Bound states of a network with nine attractive vertices and three leads

The wires are AB, BD, CE, CK, DG, EF, GH, GJ, HI, JK of length 1; AC of length 2. Half-infinite leads start at F (three of them). A continuous ψ has the energy ∫ψ′² + Σαψ(vertex)², with α = −1 at A, B, C, D, E, G, H, J and K; α = 0 at F and I. Count the levels λ = −κ² below the continuum, and bound them.

Bounds on λ and κ are rounded outwards (lower ones down, upper ones up), and for the supersolution κ coth κℓ is rounded down and κ/sinh κℓ up. Percentages and factors come from the printed bounds, and are rounded up.

For given vertex values, named after the vertices, the least energy is approached with ψ linear on the wires and nearly constant on the leads:

A²/2 + B² + 3C²/2 + D² + E² + F² + 2G² + H² + I² + J² + K² − 2AB − AC − 2BD − 2CE − 2CK − 2DG − 2EF − 2GH − 2GJ − 2HI − 2JK
= (F − E)² + (I − H)² + (1/2)(A − 2B − C)² − (B + C + D)² + 2(D + C/2 − G/2)² + (J − G − K)² + (3/2)(C − 2E/3 + G/3 − 2K/3)² − (2/3)(E − G/2 + K)² + (1/2)(G − 2H − 2K)² − 2(H + K)².

With three negative squares, there are exactly three negative levels. Only ten squares appear, so there is also a bounded solution at exactly zero energy.

Cutting every wire at its midpoint lowers all levels, and forcing ψ = 0 at a vertex's neighbours raises the lowest. Either way, each attractive vertex is left at the centre of a star, whose κ solves one equation.

vertex | cut star | pinned star
A | κ[tanh(κ/2) + tanh(κ)] = 1, κ ≤ 0.888 | unbound: Σ1/ℓ = 3/2 ≥ 1
B, D, E, H, J, K | κ[2 tanh(κ/2)] = 1, κ ≤ 1.044 | unbound: Σ1/ℓ = 2 ≥ 1
C | κ[2 tanh(κ/2) + tanh(κ)] = 1, κ ≤ 0.745 | unbound: Σ1/ℓ = 5/2 ≥ 1
G | κ[3 tanh(κ/2)] = 1, κ ≤ 0.84 | unbound: Σ1/ℓ = 3 ≥ 1

So λ₁ ≥ −1.09. No pinned star binds, though the network does.

For given vertex values, the least energy plus κ²∫ψ² is a quadratic form. Its matrix Q has the diagonal α + κ×(leads) + Σκ coth κℓ and the off-diagonals −κ/sinh κℓ. At κ = 0.94, (κ coth κℓ, κ/sinh κℓ) is (1.278, 0.867) for ℓ = 1; (0.984, 0.294) for ℓ = 2. Rounded down and applied to (46, 58, 26, 58, 17, 4, 46, 42, 29, 50, 43), Q gives

A: 1.262×46 − 0.867×58 − 0.294×26 = 0.122
B: 1.556×58 − 0.867×(46 + 58) = 0.08
C: 2.540×26 − 0.294×46 − 0.867×(17 + 43) = 0.496
D: 1.556×58 − 0.867×(58 + 46) = 0.08
E: 1.556×17 − 0.867×(26 + 4) = 0.442
F: 4.098×4 − 0.867×17 = 1.653
G: 2.834×46 − 0.867×(58 + 42 + 50) = 0.314
H: 1.556×42 − 0.867×(46 + 29) = 0.327
I: 1.278×29 − 0.867×42 = 0.648
J: 1.556×50 − 0.867×(46 + 43) = 0.637
K: 1.556×43 − 0.867×(26 + 50) = 1.016

Such a positive vector with no negative row (a supersolution) makes Q positive semidefinite, so λ₁ ≥ −0.8836. In general Q has one negative pivot for each level below −κ². Take the pivots from A to K.

At κ = 0.935 they are 1.26, 0.952, 2.42, 0.746, 1.23, 3.47, 1.81, 1.14, 0.612, 0.818, 0.018, and at 0.934 the negative one is K's −0.00099, so −0.8743 ≤ λ₁ ≤ −0.8723.
At κ = 0.673 they are 0.917, 0.354, 1.50, −1.80, 0.930, 2.24, 2.76, 0.981, 0.269, 0.559, 0.0034, and at 0.672 the negative ones are D's −1.8 and K's −0.0039, so −0.4530 ≤ λ₂ ≤ −0.4515.
At κ = 0.612 they are 0.850, 0.203, 0.854, −7.86, 0.835, 1.90, 2.35, 0.867, 0.102, −0.929, 0.0074, and at 0.611 the negative ones are D's −8.2, J's −1.0 and K's −0.0039, so −0.3746 ≤ λ₃ ≤ −0.3733.

Against those upper bounds, κ² of the deepest cut stars overstates the binding energies by at most 25%, a factor of 2.5 and a factor of 3.0, and the supersolution, with κ set just above the numerical ground state's, overstates the first by at most 1.3%.